The curvature of the energy in N for the Bose–Hubbard model on an octahedron

The bonds ⟨ij⟩ are 1–2, 1–3, 1–4, 1–5, 2–3, 2–4, 2–6, 3–5, 3–6, 4–5, 4–6, 5–6. N bosons have H = −Σ t(bᵢ†bⱼ + bⱼ†bᵢ) + Σ U nᵢ(nᵢ − 1)/2. With E(N) the lowest eigenvalue, is G = E(N + 1) + E(N − 1) − 2E(N) positive?
  (a) N = 3; t = 1; U = 4
  (b) N = 3; t = 3; U = 20

Bounds are rounded outwards (lower ones down, upper ones up). Percentages come from the rounded numbers as printed.

(a) Take N = 2. Use the symmetric wavefunction ψ of the N positions, labelled by the sites' occupations. A hop from a site with n bosons then carries a factor n. No off-diagonal element is positive, so by Perron–Frobenius some ground state is nonnegative and has every symmetry. Up to the site permutations (1 2 3 6 5 4), (1 6) and (1 2 6 5), the amplitudes (with their weights) are ψ₁ on 200000 (6), ψ₂ on 110000 (24), ψ₃ on 100001 (6). The weight w counts the configurations that share an amplitude, times N!/Π nᵢ!. H is symmetric for the squared norm Σ wψ², and ⟨H⟩ = Σ wψ(Hψ)/Σ wψ². On the amplitudes, H acts as
  (Hψ)₁ = 4ψ₁ − 8ψ₂
  (Hψ)₂ = −2ψ₁ − 4ψ₂ − 2ψ₃
  (Hψ)₃ = −8ψ₂
For any positive ψ, the lowest level is a weighted average of the entry-by-entry ratios Hψ/ψ, as the overlap of ψ with that nonnegative ground state shows. So the least ratio is a lower bound (Barta), while ⟨H⟩ is an upper bound. ψ = (21, 30, 32) gives Hψ = (−156, −226, −240), with ratios of about −7.43, −7.53, −7.5. The least gives E(2) ≥ −113/15 ≥ −7.5334, and ⟨H⟩ = (−19656 − 162720 − 46080)/(2646 + 21600 + 6144) ≤ −7.5174.

Take N = 3. The amplitudes (with their weights) are ψ₁ on 300000 (6), ψ₂ on 210000 (72), ψ₃ on 200001 (18), ψ₄ on 111000 (48), ψ₅ on 110010 (72). Now
  (Hψ)₁ = 12ψ₁ − 12ψ₂
  (Hψ)₂ = −ψ₁ − ψ₃ − 4ψ₄ − 2ψ₅
  (Hψ)₃ = −4ψ₂ + 4ψ₃ − 8ψ₅
  (Hψ)₄ = −6ψ₂ − 6ψ₅
  (Hψ)₅ = −2ψ₂ − 2ψ₃ − 4ψ₄ − 4ψ₅
ψ = (13, 23, 26, 33, 35) gives Hψ = (−120, −241, −268, −348, −370), with ratios of about −9.23, −10.48, −10.31, −10.55, −10.57. The least gives E(3) ≥ −74/7 ≥ −10.5715, and ⟨H⟩ = (−9360 − 399096 − 125424 − 551232 − 932400)/(1014 + 38088 + 12168 + 52272 + 88200) ≤ −10.5220.

Take N = 4. The amplitudes (with their weights) are ψ₁ on 400000 (6), ψ₂ on 310000 (96), ψ₃ on 300001 (24), ψ₄ on 220000 (72), ψ₅ on 211000 (288), ψ₆ on 210010 (144), ψ₇ on 210001 (288), ψ₈ on 200002 (18), ψ₉ on 111100 (288), ψ₁₀ on 110011 (72). Now
  (Hψ)₁ = 24ψ₁ − 16ψ₂
  (Hψ)₂ = −ψ₁ + 10ψ₂ − ψ₃ − 3ψ₄ − 6ψ₅ − 3ψ₆
  (Hψ)₃ = −4ψ₂ + 12ψ₃ − 12ψ₇
  (Hψ)₄ = −4ψ₂ + 8ψ₄ − 8ψ₅ − 4ψ₇
  (Hψ)₅ = −2ψ₂ − 2ψ₄ − 2ψ₆ − 2ψ₇ − 4ψ₉
  (Hψ)₆ = −2ψ₂ − 4ψ₅ + 4ψ₆ − 6ψ₇ − 4ψ₉
  (Hψ)₇ = −ψ₃ − ψ₄ − 2ψ₅ − 3ψ₆ + 2ψ₇ − ψ₈ − 4ψ₉ − 2ψ₁₀
  (Hψ)₈ = −16ψ₇ + 8ψ₈
  (Hψ)₉ = −4ψ₅ − 2ψ₆ − 4ψ₇ − 4ψ₉ − 2ψ₁₀
  (Hψ)₁₀ = −8ψ₇ − 8ψ₉
ψ = (4, 9, 11, 12, 17, 18, 19, 15, 26, 28) gives Hψ = (−48, −117, −132, −152, −220, −232, −248, −184, −340, −360), with ratios of about −12, −13, −12, −12.67, −12.94, −12.89, −13.05, −12.27, −13.08, −12.86. The least gives E(4) ≥ −170/13 ≥ −13.0770, and ⟨H⟩ = (−1152 − 101088 − 34848 − 131328 − 1077120 − 601344 − 1357056 − 49680 − 2545920 − 725760)/(96 + 7776 + 2904 + 10368 + 83232 + 46656 + 103968 + 4050 + 194688 + 56448) ≤ −12.9860.

Hence G ≥ −13.077 − 7.5334 − 2·(−10.522) = 0.4336 and G ≤ −12.986 − 7.5174 − 2·(−10.5715) = 0.6396, a range of 38% of the uncertified numerical value 0.541. So G > 0, and at any chemical potential μ strictly between −2.9886 and −2.555, E − μN is lower at N = 3 than at 2 or 4.

(b) Take N = 2. Up to the site permutations (1 2 3 6 5 4), (1 6) and (1 2 6 5), the amplitudes (with their weights) are ψ₁ on 200000 (6), ψ₂ on 110000 (24), ψ₃ on 100001 (6). Now
  (Hψ)₁ = 20ψ₁ − 24ψ₂
  (Hψ)₂ = −6ψ₁ − 12ψ₂ − 6ψ₃
  (Hψ)₃ = −24ψ₂
ψ = (12, 21, 23) gives Hψ = (−264, −462, −504), with ratios of about −22, −22, −21.91. The least gives E(2) ≥ −22, and ⟨H⟩ = (−19008 − 232848 − 69552)/(864 + 10584 + 3174) ≤ −21.9811.

Take N = 3. The amplitudes (with their weights) are ψ₁ on 300000 (6), ψ₂ on 210000 (72), ψ₃ on 200001 (18), ψ₄ on 111000 (48), ψ₅ on 110010 (72). Now
  (Hψ)₁ = 60ψ₁ − 36ψ₂
  (Hψ)₂ = −3ψ₁ + 8ψ₂ − 3ψ₃ − 12ψ₄ − 6ψ₅
  (Hψ)₃ = −12ψ₂ + 20ψ₃ − 24ψ₅
  (Hψ)₄ = −18ψ₂ − 18ψ₅
  (Hψ)₅ = −6ψ₂ − 6ψ₃ − 12ψ₄ − 12ψ₅
ψ = (3, 7, 8, 12, 13) gives Hψ = (−72, −199, −236, −360, −390), with ratios of about −24, −28.43, −29.5, −30, −30. The least gives E(3) ≥ −30, and ⟨H⟩ = (−1296 − 100296 − 33984 − 207360 − 365040)/(54 + 3528 + 1152 + 6912 + 12168) ≤ −29.7294.

Take N = 4. The amplitudes (with their weights) are ψ₁ on 400000 (6), ψ₂ on 310000 (96), ψ₃ on 300001 (24), ψ₄ on 220000 (72), ψ₅ on 211000 (288), ψ₆ on 210010 (144), ψ₇ on 210001 (288), ψ₈ on 200002 (18), ψ₉ on 111100 (288), ψ₁₀ on 110011 (72). Now
  (Hψ)₁ = 120ψ₁ − 48ψ₂
  (Hψ)₂ = −3ψ₁ + 54ψ₂ − 3ψ₃ − 9ψ₄ − 18ψ₅ − 9ψ₆
  (Hψ)₃ = −12ψ₂ + 60ψ₃ − 36ψ₇
  (Hψ)₄ = −12ψ₂ + 40ψ₄ − 24ψ₅ − 12ψ₇
  (Hψ)₅ = −6ψ₂ − 6ψ₄ + 8ψ₅ − 6ψ₆ − 6ψ₇ − 12ψ₉
  (Hψ)₆ = −6ψ₂ − 12ψ₅ + 20ψ₆ − 18ψ₇ − 12ψ₉
  (Hψ)₇ = −3ψ₃ − 3ψ₄ − 6ψ₅ − 9ψ₆ + 14ψ₇ − 3ψ₈ − 12ψ₉ − 6ψ₁₀
  (Hψ)₈ = −48ψ₇ + 40ψ₈
  (Hψ)₉ = −12ψ₅ − 6ψ₆ − 12ψ₇ − 12ψ₉ − 6ψ₁₀
  (Hψ)₁₀ = −24ψ₇ − 24ψ₉
ψ = (3, 8, 9, 11, 18, 20, 21, 14, 35, 38) gives Hψ = (−24, −207, −312, −340, −636, −662, −744, −448, −1236, −1344), with ratios of about −8, −25.875, −34.67, −30.91, −35.33, −33.1, −35.43, −32, −35.31, −35.37. The least gives E(4) ≥ −248/7 ≥ −35.4286, and ⟨H⟩ = (−432 − 158976 − 67392 − 269280 − 3297024 − 1906560 − 4499712 − 112896 − 12458880 − 3677184)/(54 + 6144 + 1944 + 8712 + 93312 + 57600 + 127008 + 3528 + 352800 + 103968) ≤ −35.0276.

Hence G ≥ −35.4286 − 22 − 2·(−29.7294) = 2.0302 and G ≤ −35.0276 − 21.9811 − 2·(−30) = 2.9913, a range of 39% of the numerical value 2.447. So G > 0, and at any chemical potential μ strictly between −7.7294 and −5.6992, E − μN is lower at N = 3 than at 2 or 4.